The one-electron bond of charges 0.4 and 0.36, over all distances

In atomic units and in the continuum, h = −∇²/2 − 0.4/r₁ − 0.36/r₂ has the ground-state energy ε when its centres are fixed R apart. Bound E, the least value of ε + 0.144/R.

Final and intermediate bounds are rounded outwards (lower ones down, upper ones up), with their coefficients and those of P rounded in the safe direction. The gap comes from the printed bounds.

1. Local energies at a few distances. Put ξ = (r₁ + r₂)/R, η = (r₂ − r₁)/R, x = (1 − η)/2 and ψ = (ξ + c)^σ·e^(βη − pξ)P(x), with σ = 0.76R/(2p) − 1. Then hψ/ψ + 2p²/R² = (GP/P − f)/(2r₁r₂), where y = 1/(ξ + c),
f = σ[2pc + σ + 1 − 2(p(c² − 1) + cσ)y + (σ − 1)(c² − 1)y²] and GP = x(1 − x)(4(p² − β²)P + 4βP′ − P″) + (1 − 2x)((2β − 0.04R)P − P′).
By Barta's inequality, P > 0 and GP ≥ P·max f prove that h is at least −2p²/R². P comes from the power series, and a polynomial is nonnegative on [0, 1] if its coefficients' running sums are.
R = 1.3, p = 0.463: σ = 0.988/0.926 − 1 ≈ 0.066955, and c = 0.95 gives f ≤ 0.1304 − 0.0024y + 0.0061y² ≤ 0.1308 for 0 < y ≤ 1/1.95. With β = 0.05, P = 1 − 0.083x + 0.143x² has GP − 0.1308P = 0.0002 + 0.0037484x + 0.010111092x² + 0.120601576x³ − 0.121189068x⁴ ≥ 0. So R²ε ≥ −0.428738.
R = 1.7, p = 0.59: σ = 1.292/1.18 − 1 ≈ 0.094915, and c = 0.94 gives f ≤ 0.2093 − 0.0038y + 0.0100y² ≤ 0.2100 for 0 < y ≤ 1/1.94. With β = 0.1, P = 1 − 0.078x + 0.226x² + 0.012x³ has GP − 0.2100P = 0.003284x + 0.0050768x² + 0.3281296x³ − 0.3069816x⁴ − 0.0162288x⁵ ≥ 0. So R²ε ≥ −0.6962.
R = 2.2, p = 0.734: σ = 1.672/1.468 − 1 ≈ 0.13896, and c = 0.93 gives f ≤ 0.3480 − 0.0083y + 0.0162y² ≤ 0.3481 for 0 < y ≤ 1/1.93. With β = 0.1, P = 1 − 0.237x + 0.344x² − 0.024x³ + 0.035x⁴ has GP − 0.3481P = 0.0009 + 0.0021797x + 0.005584912x² + 0.005439344x³ + 0.003583668x⁴ + 0.060946416x⁵ − 0.07402584x⁶ ≥ 0. So R²ε ≥ −1.077512.
R = 2.9, p = 0.928: σ = 2.204/1.856 − 1 = 0.1875, and c = 0.92 gives f ≤ 0.5429 − 0.0112y + 0.0234y² ≤ 0.5435 for 0 < y ≤ 1/1.92. With β = 0.2, P = 1 − 0.26x + 0.514x² − 0.002x³ + 0.088x⁴ has GP − 0.5435P = 0.0005 + 0.000206x + 0.00792964x² − 0.008247336x³ + 0.329776224x⁴ − 0.03595776x⁵ − 0.289056768x⁶ ≥ 0. So R²ε ≥ −1.722368.
R = 3.9, p = 1.19: σ = 2.964/2.38 − 1 ≈ 0.24538, and c = 0.9 gives f ≤ 0.832 + 0.003y + 0.036y² ≤ 0.844 for 0 < y ≤ 1/1.9. With β = 0.5, P = 1 + 0.74x² + 0.3x³ + 0.29x⁴ + 0.15x⁵ has GP − 0.844P = 0.0164x + 0.0356x² + 0.002536x³ + 0.011264x⁴ + 3.143836x⁵ − 2.406216x⁶ − 0.69966x⁷ ≥ 0. So R²ε ≥ −2.8322.
R = 5.2, p = 1.48: σ = 3.952/2.96 − 1 ≈ 0.33514, and c = 0.9 gives f ≤ 1.341 − 0.013y + 0.043y² ≤ 1.347 for 0 < y ≤ 1/1.9. With β = 0.4, P = 1 − 0.755x + 1.197x² − 0.227x³ + 0.435x⁴ + 0.038x⁵ + 0.097x⁶ has GP − 1.347P = 0.001625x + 0.000177x² + 0.0035002x³ − 0.0012154x⁴ + 0.0007692x⁵ + 1.3586978x⁶ − 0.5668736x⁷ − 0.7877952x⁸ ≥ 0. So R²ε ≥ −4.3808.

2. Between them. R²ε is concave, since in units of R the operator R²h is linear in R. So it lies above its chords, and for U = ε + 0.144/R:
R ≤ 1.1: the united atom gives R²ε ≥ −0.2888R², and U ≥ −0.1579.
1.1 to 1.3: R²ε ≥ 0.0867 − 0.3965R, so U ≥ 0.0867/R² − 0.2525/R ≥ −0.1579, with the minimum at R = 1.1.
1.3 to 1.7: R²ε ≥ 0.4405 − 0.6687R, so U ≥ 0.4405/R² − 0.5247/R ≥ −0.1563, with the minimum at R ≈ 1.68.
1.7 to 2.2: R²ε ≥ 0.6003 − 0.7627R, so U ≥ 0.6003/R² − 0.6187/R ≥ −0.1595, with the minimum at R ≈ 1.94.
2.2 to 2.9: R²ε ≥ 0.9493 − 0.9213R, so U ≥ 0.9493/R² − 0.7773/R ≥ −0.1592, with the minimum at R ≈ 2.44.
2.9 to 3.9: R²ε ≥ 1.4963 − 1.1099R, so U ≥ 1.4963/R² − 0.9659/R ≥ −0.1559, with the minimum at R ≈ 3.10.
3.9 to 5.2: R²ε ≥ 1.8138 − 1.1913R, so U ≥ 1.8138/R² − 1.0473/R ≥ −0.1493, with the minimum at R = 3.9.
R ≥ 5.2: ε rises with R (Lieb and Simon), so U ≥ −4.3808/5.2² ≥ −0.1621.
The least of these gives E ≥ −0.1621.

3. A trial state at R = 2.2. Take e^(−0.69ξ)Y with Y = 1 + 0.05η + 0.09η². The volume element is (ξ² − η²)dξ dη. So for charges Z₁ and Z₂ and a decay rate w in ξ, ⟨h⟩ = 2⟨w²(ξ² − 1) + (1 − η²)Y′²/Y² − R(Z₁ + Z₂)ξ − R(Z₁ − Z₂)η⟩/(R²⟨ξ² − η²⟩), with separate averages over ξ and η. The weight e^(−1.38ξ) on ξ > 1 gives ⟨ξ⟩ = 119/69 and ⟨ξ²⟩ = 16661/4761. Also
Y² = 1 + 0.1η + 0.1825η² + 0.009η³ + 0.0081η⁴ and (1 − η²)Y′² = 0.0025 + 0.018η + 0.0299η² − 0.018η³ − 0.0324η⁴.
The weight Y² has mean 19921/18750 on |η| < 1, and gives ⟨η⟩ = 2635/79684, ⟨η²⟩ ≈ 0.34918 and ⟨(1 − η²)Y′²/Y²⟩ = 449/79684. So
⟨h⟩ ≈ 2(0.69²·2.4995 + 0.0056348 − 1.672·1.7246 − 0.088·0.033068)/(2.2²(3.4995 − 0.34918)), and ⟨h⟩ ≤ −0.2217. Hence E ≤ −0.2217 + 0.144/2.2 ≤ −0.1562.

Result: −0.1621 ≤ E ≤ −0.1562. The gap is 7.7% of the trial state's bond energy, 0.0762. Numerical separation gives −0.1564 (uncertified), 0.0057 above the lower bound and 0.0002 below the upper. Against the separated limit −0.08, the bond is worth between 0.0762 and 0.0821. The weakest stretch starts at R = 5.2.